Quantum free energy of a crystal with the pyrochlore structure at T = 1/4

An infinite crystal has lattice vectors (0, 2, 2), (2, 0, 2) and (2, 2, 0), with A of mass 1 at (0, 0, 0), (0, 1, 1), (1, 0, 1), (1, 1, 0). Each pair along a unit vector n has energy ½κ(n·(u − u′))² in its displacements, with κ = 2 at distance √2 and κ = 1 at distance √6. With ħ and Boltzmann's constant 1, bound W, the excess of the quantum over the classical free energy per mode.

Bounds are rounded outwards (lower ones down, upper ones up), and the gaps between them come from the printed numbers.

W is the mean of g = T ln(sinh y/y), y = 2√x, over the eigenvalues x = ω² of D, the matrix of force constants. As a sum of T ln(1 + x/ν²) over Matsubara frequencies ν, g(x) has derivatives of alternating sign. Since (a − b)² ≤ 2a² + 2b² for each spring, x is at most twice the highest ω² of one atom with the rest clamped, so x ≤ 64/3.

Each site has six springs of 2 and twelve springs of 1, so its own block of D has eigenvalues 20/3, 20/3, 32/3 and it adds to tr D² 2×(20/3)² + (32/3)² + 6×4 + 12×1 = 716/3.

For k = 0, 1, …, the moments mₖ = ⟨xᵏ⟩ begin 1, 8, 716/9, 48865/54, 101129/9, 35963524/243. The means of (64/3 − x)xᵏ begin 40/3, 820/9, 14261/18, 653519/81, 22286780/243.

A Gauss, Radau or Lobatto rule replaces the spectrum by a few weighted nodes with the same moments up to order K, fixing none, one or both ends of x's range as nodes. The others are the roots of a polynomial that is orthogonal under the weight which vanishes at those ends. The rule integrates a Hermite interpolant of g, whose remainder has one sign, so rules with a node at 0 give lower bounds and the others upper bounds.
K = 1: Lobatto gives (5/8) g(0) + (3/8) g(64/3), so W ≥ 0.592.
   Gauss gives g(8), so W ≤ 0.808.
K = 2: Radau gives (35/179) g(0) + (144/179) g(179/18), so W ≥ 0.758.
   Radau gives (80/87) g(41/6) + (7/87) g(64/3) ≈ 0.6623 + 0.1272, so W ≤ 0.790.
K = 3: Lobatto gives 0.1339 g(0) + 0.82909 g(8.6957) + 0.037053 g(64/3) ≈ 0 + 0.7109 + 0.0586, so W ≥ 0.769.
   Gauss, from the roots of 360x² − 6213x + 21064, gives 0.5788 g(4.635) + 0.42123 g(12.623) ≈ 0.3115 + 0.4688, so W ≤ 0.781.
K = 4: Radau, from the roots of x² − 19.669x + 82.482, gives 0.056825 g(0) + 0.6406 g(6.062) + 0.30254 g(13.607) ≈ 0 + 0.4223 + 0.3544, so W ≥ 0.7767.
   Radau, from the roots of x² − 15.64213x + 47.46705, gives 0.49063 g(4.1194) + 0.498209 g(11.5227) + 0.011165 g(64/3) ≈ 0.24100 + 0.52070 + 0.01764, so W ≤ 0.7794.

Gaps are relative to the last row's midpoint, W ≈ 0.778, and some odd K are skipped.
K | W ≥ | W ≤ | gap/W
5 | 0.7774 | 0.7786 | 0.15%
6 | 0.77808 | 0.77843 | 0.045%
7 | 0.77816 | 0.77832 | 0.021%
8 | 0.778258 | 0.778304 | 0.0059%
10 | 0.7782776 | 0.7782851 | 0.00096%
12 | 0.7782806 | 0.7782820 | 0.00018%
These rules and 12 exact moments took 3 s. The Wigner–Kirkwood series begins 4/3 − 716/405 + 78184/15309 − 115576/6075 ≈ −14.35, with growing terms. Over a range of T, K = 8 gives:
T | W ≥ | W ≤
1 | 0.309776 | 0.309777
1/2 | 0.531383 | 0.531384
1/4 | 0.778258 | 0.778304
1/8 | 0.98511 | 0.98551
1/16 | 1.13139 | 1.13237

The derivatives of √x alternate too, so the K = 12 rules put the zero-point energy per mode at 1.36494 ≤ ⟨ω⟩/2 ≤ 1.36555.